Weighted clusters for the spin-1/2 Heisenberg model on a seven-coordinated trigonal net, J = (0.6, −1, 0.5)

Spins 1/2 sit on an infinite seven-coordinated trigonal net. Its 3D cell has two sites (A1, A2), and A2(−1,−1,0) is A2 shifted by (−1,−1,0) cells. Each cell's seven bonds form three symmetry classes:
class 1, J₁ = 0.6: A1–A2(−1,−1,0), A1–A2(−1,0,−1), A1–A2(0,−1,−1) (making sheets)
class 2, J₂ = −1: A1–A2 (making dimers)
class 3, J₃ = 0.5: A1–A2(−1,0,0), A1–A2(0,−1,0), A1–A2(0,0,−1) (making sheets)
H = Σ J Sᵢ·Sⱼ counts each bond once, with ħ = 1. Bound the ground-state energy per site, e.

Bounds are rounded outwards (lower ones down, upper ones up). Unless stated otherwise, gaps and percentages come from the printed numbers.

Let c₁, c₂, c₃ be the means of ⟨S·S⟩ over each class. Then e = 0.9 c₁ − 0.5 c₂ + 0.75 c₃. Adding angular momenta shows −c₂ ≥ −1/4 on a bond, 3c₁ + c₃ ≥ −3/2 on a four-arm star (A1, A2(−1,0,0), A2(−1,−1,0), A2(−1,0,−1), A2(0,−1,−1)) and 3c₁ + 3c₃ ≥ −2 on a six-arm star (A1, A2(−1,0,0), A2(0,−1,0), A2(0,0,−1), A2(−1,−1,0), A2(−1,0,−1), A2(0,−1,−1)). Multiplying by 0.5, 0.075 and 0.225 and summing gives e ≥ −0.6875.

Any state bounds e from above. These repeat a unit along the given cell vectors, perhaps with commuting or disjoint gates on top, so that interval arithmetic can evaluate them on the infinite lattice.
optimized unit | repeated by | e ≤
22 unentangled spins | (2,−1,−1) (1,0,2) (0,2,−1) | −0.3589
22 spins with 77 commuting gates exp(−iθSᶻSᶻ), one a bond, in local axes | (2,−1,−1) (1,0,2) (0,2,−1) | −0.4167
one 16-site and one 6-site cluster | (2,−1,−1) (1,0,2) (0,2,−1) | −0.3905
one 16-site and one 6-site cluster joined by five 4-site and one 2-site gate | (2,−1,−1) (1,0,2) (0,2,−1) | −0.4119

For Anderson's cluster bound, spread one cell's total couplings, 1.8 for c₁, −1 for c₂ and 1.5 for c₃, over the matching terms in a cluster, to make an operator W. Averaged over its symmetry copies, ⟨W⟩ = 2e in the ground state, so e ≥ λ/2 for its lowest eigenvalue λ. The weights can be tuned, and other terms added with weights that cancel over equivalent places, since neither changes that average. These are six of 50 clusters tried with tuned weights, each the best trade-off of bound and simplicity in its size range, except III, picked as a weaker contrast:
I, a square with two of its 18 neighbours: A1, A2, A1(1,0,0), A2(0,−1,0), A1(0,0,1), A2(0,0,−1)
II, a square with four of its 18 neighbours: A1, A2, A1(1,0,0), A2(0,−1,0), A1(0,0,1), A2(0,0,−1), A1(1,−1,0), A2(1,−1,0)
III, a class-2 bond with six of its twelve neighbours: A1, A2, A1(1,0,0), A1(0,1,0), A1(0,0,1), A2(−1,0,0), A2(0,−1,0), A2(0,0,−1)
IV, A1 with six of its seven neighbours and four further sites: A1, A2(−1,−1,0), A2(−1,0,−1), A2(0,−1,−1), A1(−1,0,0), A1(0,−1,0), A1(0,0,−1), A2(−1,−1,−1), A2(−1,0,0), A2(0,−1,0), A2(0,0,−1)
V, a class-1 bond with nine of its twelve neighbours and two further sites: A1, A2(−1,−1,0), A1(−1,−1,1), A1(−1,0,0), A1(0,−1,0), A2(−1,0,0), A2(0,−1,0), A1(−1,0,1), A1(0,−1,1), A2(−1,−1,1), A2(−1,0,−1), A2(0,−1,−1), A1(0,0,1)
VI, a class-1 bond with ten of its twelve neighbours and four further sites: A1, A2(−1,−1,0), A2(0,0,−1), A1(−1,−1,1), A1(−1,0,0), A1(0,−1,0), A2(−1,0,0), A2(0,−1,0), A1(0,0,1), A2(−1,−1,−1), A1(0,0,−1), A2(−1,−1,1), A1(−1,0,1), A1(0,−1,1), A2(−1,0,−1), A2(0,−1,−1)

The table has certified lower bounds on e, with the number of free weights in brackets. The gap is from a row's best bound to the best trial state's energy, relative to that energy's magnitude, 0.4167.
cluster | sites | bonds by class | equal weights | tuned weights | added pair terms | added four-site terms | gap | seconds
I | 6 | 3+1+4 | −0.7012 | −0.6589 (2) | −0.6587 (3) | −0.6583 (9) | 58% | <0.1
II | 8 | 3+2+6 | −0.6530 | −0.6154 (4) | −0.6133 (7) | −0.6100 (23) | 46% | 0.2
III | 8 | 6+1+6 | −0.6548 | none free | none free | none free | 57% | <0.1
IV | 11 | 6+3+9 | −0.6212 | −0.5607 (2) | −0.5540 (6) | −0.5486 (30) | 32% | 1
V | 13 | 8+3+11 | −0.6091 | −0.5527 (10) | −0.5455 (31) | not run | 31% | 3
VI | 16 | 11+4+14 | −0.6007 | −0.5467 (7) | −0.5366 (22) | not run | 29% | 26
On VI, tuned weights close 29% of the gap from −0.6007 and added pair terms 5.5%.

Number the sites of VI from 1 to 16. Each row's terms share its weight evenly.
for | terms | equal weight | mean in a ground state of that W | tuned weight
c₁ | 1–2 | 9/55 | −0.401 | 0.57
c₁ | 1–15, 1–16, 2–13, 2–14 | 36/55 | −0.231 | 1.09
c₁ | 5–10, 6–10, 7–9, 8–9 | 36/55 | −0.393 | 0.1
c₁ | 9–12, 10–11 | 18/55 | −0.379 | 0.04
c₂ | 3–11, 4–12 | −0.5 | 0.184 | −0.33
c₂ | 5–7, 6–8 | −0.5 | 0.096 | −0.67
c₃ | 1–3, 2–4 | 3/14 | −0.075 | 0.31
c₃ | 1–7, 1–8, 2–5, 2–6 | 3/7 | −0.233 | 0.91
c₃ | 5–15, 6–16, 7–13, 8–14 | 3/7 | −0.447 | 0.11
c₃ | 11–15, 11–16, 12–13, 12–14 | 3/7 | −0.364 | 0.17
Equal weights let c₃ be −0.447 on 5–15 but −0.075 on the equivalent 1–3. Tuning gives these two terms the weights 0.028 and 0.16, and both means become −0.186 in a mixture of the tuned W's lowest states. For total Sᶻ = 0, 1, 2, 3, 4, W's lowest levels are −1.0936, −1.0936, −1.0936, −1.0902, −1.0524, and no other sector goes below the least of them. With these rounded weights, interval Cholesky factorization proves W ≥ −1.0936, so e ≥ −0.5468. The table's −0.5467 comes from a separate certificate, with the weights tuned to seven decimals.

That optimum still tells apart operators that the lattice makes equivalent. Added terms equalize the sets (a), (b) and (c) in turn, each the best of up to four tried, using ten of the 15 further free weights.
set | added terms | mean just before its turn | weight
(a) | S·S on 1–5, 1–6, 2–7, 2–8 | 0.048 | −0.207
(a) | S·S on 1–9, 2–10 | 0.115 | 0.262
(a) | S·S on 1–11, 2–12 | 0.031 | −0.109
(a) | S·S on 3–15, 3–16, 4–13, 4–14 | 0.078 | 0.165
(a) | S·S on 5–13, 6–14, 7–15, 8–16 | 0.061 | −0.04
(a) | S·S on 9–13, 9–14, 10–15, 10–16 | 0.117 | −0.071
(b) | S·S on 1–13, 1–14, 2–15, 2–16 | 0.229 | −0.242
(b) | S·S on 3–7, 3–8, 4–5, 4–6 | 0.219 | −0.18
(b) | S·S on 5–6, 7–8 | 0.238 | 0.036
(b) | S·S on 5–11, 6–11, 7–12, 8–12 | 0.226 | 0.111
(b) | S·S on 13–14, 15–16 | 0.249 | 0.275
(c) | S·S on 1–12, 2–11 | −0.107 | 0.095
(c) | S·S on 5–16, 6–15, 7–14, 8–13 | −0.162 | −0.095
The ten earlier weights are now 0.493, 0.998, 0.239, 0.07, −0.279, −0.721, 0.422, 0.973, 0.059, 0.046. With this rounding, W ≥ −1.0749, so e ≥ −0.5375, a gain of 0.0093. With unrounded weights, the three steps bring 55%, 32% and 13% of the gain. The table's −0.5366 comes from a separate certificate, with all 22 free weights tuned to seven decimals.

The best lower bound is the table's entry for VI with added pair terms, whose certificate isn't printed. So −0.5366 ≤ e ≤ −0.4167, which is 0.0578 to 0.1777 below the unentangled state's −0.3589. Diagonalizing 20 sites with periods (2,−1,0) (1,2,0) (0,1,−2) gives an uncertified −0.4631.
uncertified mean | optimum of cluster VI | best trial state | difference × coefficient in e
c₁ | −0.3441 | −0.2475 | 0.0869
c₂ | 0.1741 | 0.2011 | −0.0135
c₃ | −0.1864 | −0.1247 | 0.0463
The last column adds up to 0.1197, which differs from cluster VI's gap of 0.1199 owing to rounding.

Retuning cluster V, without added terms, at other values of J₃ gives these bounds, beside its uncertified means:
J₃ | e ≥ | c₁ | c₂ | c₃
−0.1 | −0.4868 | −0.41 | 0.22 | 0.03
0.1 | −0.4873 | −0.41 | 0.23 | −0.04
0.3 | −0.5082 | −0.39 | 0.22 | −0.10
0.7 | −0.6218 | −0.32 | 0.12 | −0.26
0.9 | −0.7101 | −0.26 | 0.07 | −0.32
1.3 | −0.9201 | −0.21 | 0.04 | −0.36
Used as a trial state at another J₃, the original ground state has energy e + (1.5 c₃)(J₃ − 0.5), which can't be below that row's bound. Since e ≤ −0.4167, J₃ = 1.3 gives c₃ ≥ (−0.9201 + 0.4167)/1.2 ≥ −0.420 and J₃ = −0.1 gives c₃ ≤ (−0.4868 + 0.4167)/(−0.9) ≤ 0.078.